Two-sided bounds on the ionization energies of plumbane

Plumbane, PbH₄, is a regular tetrahedron with twofold axes x, y and z. It has Pb–H = 1.77 Å. Ĥ is the Coulomb Hamiltonian of 8 electrons (18 more are frozen) in 8 orbitals: 2a₁² 3t₂⁶ of Hartree–Fock (RHF) in def2-TZVP (whose core potential replaces a further 60 electrons, not counted in the labels), and the span of their 4 most occupied MP2 natural virtuals. Its rounded integrals define a finite-basis problem, not the continuum one. Energies are in eV, with totals counted from E(RHF) = −194.075 Eh. The Fock levels are 2a₁ −19.37, 3t₂ −11.71, 3a₁ 7.00 and 4t₂ 9.56. Percentages are uncertified weights of vectors in excitations i → a of the RHF determinant (only the largest are listed).

ψ is the lowest of 468 ¹A states (in D₂). Bound the vertical ionization energies I₁ ≤ I₂ ≤ …, counted within each symmetry, to ²B₃ and ²A states of PbH₄⁺ in the same orbitals, with trial spaces of up to n + 1 holes and n particles (1h, 2h1p, …) and sharp floors under higher levels. Bounds are rounded outwards. Widths are taken from the printed bounds; other table entries, intermediate steps and diagnostics use unrounded values.

As exceptions, the intervals for I + ε and comparisons between bounds come from the printed numbers. In the tables, the Ritz value θ₁ is an upper bound, and so is rounded up.

A converged Temple bound fixes ψ's energy at −1.6177. Counted from there, Ritz values θ_j are upper bounds on I_j. Let W be the Gram matrix of their residuals, with W₁₁ = σ₁². Let β_m be level m + 1, rounded down after an untimed diagonalization and proved by a Cholesky factorization, so that I_(m+1) ≥ β_m. If θ_m < β_m, the eigenvalues of the m×m matrix θ_j δ_jk − W_jk/√((β_m − θ_j)(β_m − θ_k)) are lower bounds on I₁ to I_m (Lehmann; Temple for m = 1).

²B₃ has 588 states, beginning with 88% 3t₂ hole, 60% 3t₂² → 4t₂, 44% 3t₂² → 4t₂ and 39% 3t₂² → 4t₂, and β₁ = 20.78, β₂ = 21.07 and β₃ = 22.92. The bare 3t₂ hole has θ = 11.707 + 1.618, and 34% of its variance is from 2h1p terms; its largest part is 22% 3t₂³ → 4t₂². At 4h3p, θ₁ = 11.081, θ₂ = 20.846, W₁₁ = 1.511, W₂₂ = 2.695 and |W₁₂| = 0.1451. Temple gives I₁ ≥ 11.081 − 1.511/(20.78 − 11.081) ≈ 10.92. For m = 2 the diagonal is 11.081 − 1.511/9.989 = 10.93 and 20.846 − 2.695/0.224 = 8.81, and the coupling 0.1451/√(9.989×0.224) = 0.0970, so I₁ ≥ 8.81 and I₂ ≥ 10.93.
space | size | ms | θ₁ | σ₁ | I₁ ≥ (m = 1) | I₁ ≥ (m = 2) | I₁ ≥ (m = 3) | I₂ without β₁
1h | 1 | 1 | 13.33 | 6.95 | 6.83 | – | – | –
2h1p | 17 | 2 | 12.27 | 5.72 | 8.42 | – | – | ≤ 22.53
3h2p | 103 | 2 | 11.18 | 2.29 | 10.63 | – | 5.14 | [5.38, 21.59]
4h3p | 294 | 8 | 11.09 | 1.23 | 10.92 | 8.81 | 10.95 | [19.52, 20.85]
5h4p | 485 | 26 | 11.0545 | 0.320 | 11.0439 | 11.0441 | 11.0458 | [20.56, 20.80]
6h5p | 571 | 45 | 11.0532 | 0.107 | 11.0519 | 11.0519 | 11.0521 | [20.7754, 20.7835]
At 4h3p, m = 2 is 13 times looser than Temple.

²A has 588 states, beginning with 71% 2a₁ hole, 71% 3t₂² → 3a₁, 71% 3t₂² → 3a₁ and 77% 3t₂² → 4t₂, and β₁ = 19.21 and β₃ = 23.34. The bare 2a₁ hole has θ = 19.365 + 1.618, and 25% of its variance is from 2h1p terms; its largest part is 33% 2a₁ 3t₂² → 4t₂². At 3h2p, Temple gives I₁ ≥ 17.905 − 3.001²/(19.21 − 17.905) ≈ 11.00.
space | size | ms | θ₁ | σ₁ | I₁ ≥ (m = 1) | I₁ ≥ (m = 3)
1h | 1 | 0.8 | 20.99 | 6.99 | – | –
2h1p | 17 | 0.9 | 18.94 | 5.62 | −97.21 | 3.06
3h2p | 103 | 1 | 17.91 | 3.00 | 11.00 | 14.35
4h3p | 294 | 5 | 17.67 | 1.33 | 16.51 | 17.35
5h4p | 485 | 16 | 17.636 | 0.475 | 17.492 | 17.596
6h5p | 571 | 24 | 17.6325 | 0.126 | 17.6223 | 17.6296
At 2h1p, m = 3 is 7.3 times as tight as Temple.

The best bounds, including those from β, compare with Koopmans' theorem (ε is the Fock level, as rounded) as follows, for the distinct tabulated levels enclosed to within 2 eV:
state | largest part | I | width/I | Koopmans' −ε | I + ε
1 ²B₃ | 88% 3t₂ hole | [11.0521, 11.0532] | 0.010% | 11.71 | [−0.6579, −0.6568]
1 ²A | 71% 2a₁ hole | [17.6296, 17.6325] | 0.016% | 19.37 | [−1.7404, −1.7375]
2 ²B₃ | 60% 3t₂² → 4t₂ | [20.78, 20.7835] | 0.017% | – | –